Three quarks of masses 5, 15 and 15 with a Coulomb strength of 1/4

In the 3D continuum (ħ = 1), with no exchange symmetry imposed, H = p₁²/10 + p₂²/30 + p₃²/30 + Σ (rᵢⱼ − 1/(4rᵢⱼ)). Bound the lowest energy E at zero total momentum.

Final and intermediate bounds are rounded outwards (lower ones down, upper ones up), with their coefficients rounded in the safe direction. Gaps come from the printed numbers.

1. Sharing the kinetic energy. Each of these momenta is conjugate to its pair's separation, and is squared using p₁ + p₂ + p₃ = 0:
k₁₂ = 0.7p₁ − 0.3p₂, k₁₂² = 0.7p₁² + 0.3p₂² − 0.21p₃²
k₁₃ = 0.7p₁ − 0.3p₃, k₁₃² = 0.7p₁² − 0.21p₂² + 0.3p₃²
k₂₃ = p₂/2 − p₃/2, k₂₃² = −p₁²/4 + p₂²/2 + p₃²/2
The kinetic energy is at least 0.0807k₁₂² + 0.0807k₁₃² + 0.0521k₂₃², term by term:
p₁²: 0.7·0.0807 + 0.7·0.0807 − (1/4)·0.0521 ≤ 0.1
p₂²: 0.3·0.0807 − 0.21·0.0807 + (1/2)·0.0521 ≤ 1/30
p₃²: −0.21·0.0807 + 0.3·0.0807 + (1/2)·0.0521 ≤ 1/30

2. The pairs. H is at least the sum of three pair Hamiltonians, each its ak² plus its potential. If φu > 0 and Q = r(h − ε)(φu)/φ ≥ 0, then h ≥ ε, by Barta's inequality. The polynomial u is the series solution of Q = 0, cut off and rounded down.
As 0.0807 ≥ 1/12.4, pairs 12 and 13 are each at least h/12.4, with h = −∇² − 3.1/r + 12.4r.
ε = 5.1, φ = exp(−4.4r): Q = −ru″ − (2 − 8.8r)u′ + (5.7 − 24.46r + 12.4r²)u.
Then u = 1 + 2.85r + 2.81r² gives Q ≥ 0.005r + 8.162r² − 33.40r³ + 34.84r⁴ ≥ 0, as 33.40² ≤ 4·8.162·34.84.
As 0.0521 ≥ 1/19.2, pair 23 is at least h/19.2, with h = −∇² − 4.8/r + 19.2r.
ε = 2.9, φ = exp(−5.7r): Q = −ru″ − (2 − 11.4r)u′ + (6.6 − 35.39r + 19.2r²)u.
Then u = 1 + 3.3r + 4.0r² gives Q ≥ 0.01r + 20.0r² − 78.2r³ + 76.8r⁴ ≥ 0, as 78.2² ≤ 4·20.0·76.8.
So E ≥ 5.1/12.4 + 5.1/12.4 + 2.9/19.2 = 5795/5952 ≥ 0.973.

3. A Gaussian. Take ψ = exp(−(2r₁₂² + 2r₁₃² + 5r₂₃²)/2), and read its coefficients as conductances, with Laplacian
L = [4, −2, −2; −2, 7, −5; −2, −5, 7].
With node 3 grounded, its inverse is [7, 2; 2, 4]/24.
The resistances Rᵢⱼ are 7 (12), 7 (13) and 4 (23), over 24. Each component of rᵢⱼ has the variance Rᵢⱼ/2, so ⟨r⟩ = 2√(R/π) and ⟨1/r⟩ = 2/√(πR), while ⟨pᵢ²⟩ = 3Lᵢᵢ/2. The kinetic energy is (3/4)(4/5 + 7/15 + 7/15) = 1.3, Σ⟨1/r⟩ = 2√(24/π)·(1/√7 + 1/√7 + 1/√4) ≥ 6.9426, and Σ⟨r⟩ = 2(√7 + √7 + √4)/√(24π) ≤ 1.6795.

4. The upper bound. Stretching that state by t gives ⟨H⟩ ≤ 1.3/t² + 1.6795t − 1.7356/t. At t = 0.87, E ≤ 1.184.

Result: 0.973 ≤ E ≤ 1.184. The gap is 12.3% of the trial state's kinetic energy, 1.3/0.87² ≈ 1.72. Exact pair levels, which guided each ε, would give 1.060, and a basis of Gaussians gives 1.095 (both uncertified).

Second case. With no exchange symmetry imposed, H = p₁²/10 + p₂²/30 + p₃²/30 + Σ (rᵢⱼ − 0.4/rᵢⱼ).

1. Sharing the kinetic energy. As in the last case.

2. The pairs.
As 0.0807 ≥ 1/12.4, pairs 12 and 13 are each at least h/12.4, with h = −∇² − 4.96/r + 12.4r.
ε = −0.28, φ = exp(−5r): Q = −ru″ − (2 − 10r)u′ + (5.04 − 24.72r + 12.4r²)u.
Then u = 1 + 2.52r + 2.19r² gives Q ≥ 0.0408r + 4.943r² − 22.89r³ + 27.15r⁴ ≥ 0, as 22.89² ≤ 4·4.943·27.15.
As 0.0521 ≥ 1/19.2, pair 23 is at least h/19.2, with h = −∇² − 7.68/r + 19.2r.
ε = −8.24, φ = exp(−6.5r): Q = −ru″ − (2 − 13r)u′ + (5.32 − 34.01r + 19.2r²)u.
Then u = 1 + 2.66r + 2.453r² gives Q ≥ 0.0032r + 5.5613r² − 32.355r³ + 47.097r⁴ ≥ 0, as 32.355² ≤ 4·5.5613·47.097.
So E ≥ −0.28/12.4 − 0.28/12.4 − 8.24/19.2 = −3529/7440 ≥ −0.475.

3. A Gaussian. As in the last case.

4. The upper bound. Stretching that state by t gives ⟨H⟩ ≤ 1.3/t² + 1.6795t − 2.7770/t. At t = 0.72, E ≤ −0.139.

Result: −0.475 ≤ E ≤ −0.139. The gap is 13.4% of the trial state's kinetic energy, 1.3/0.72² ≈ 2.51. Exact pair levels would give −0.422, and a basis of Gaussians gives −0.339 (both uncertified).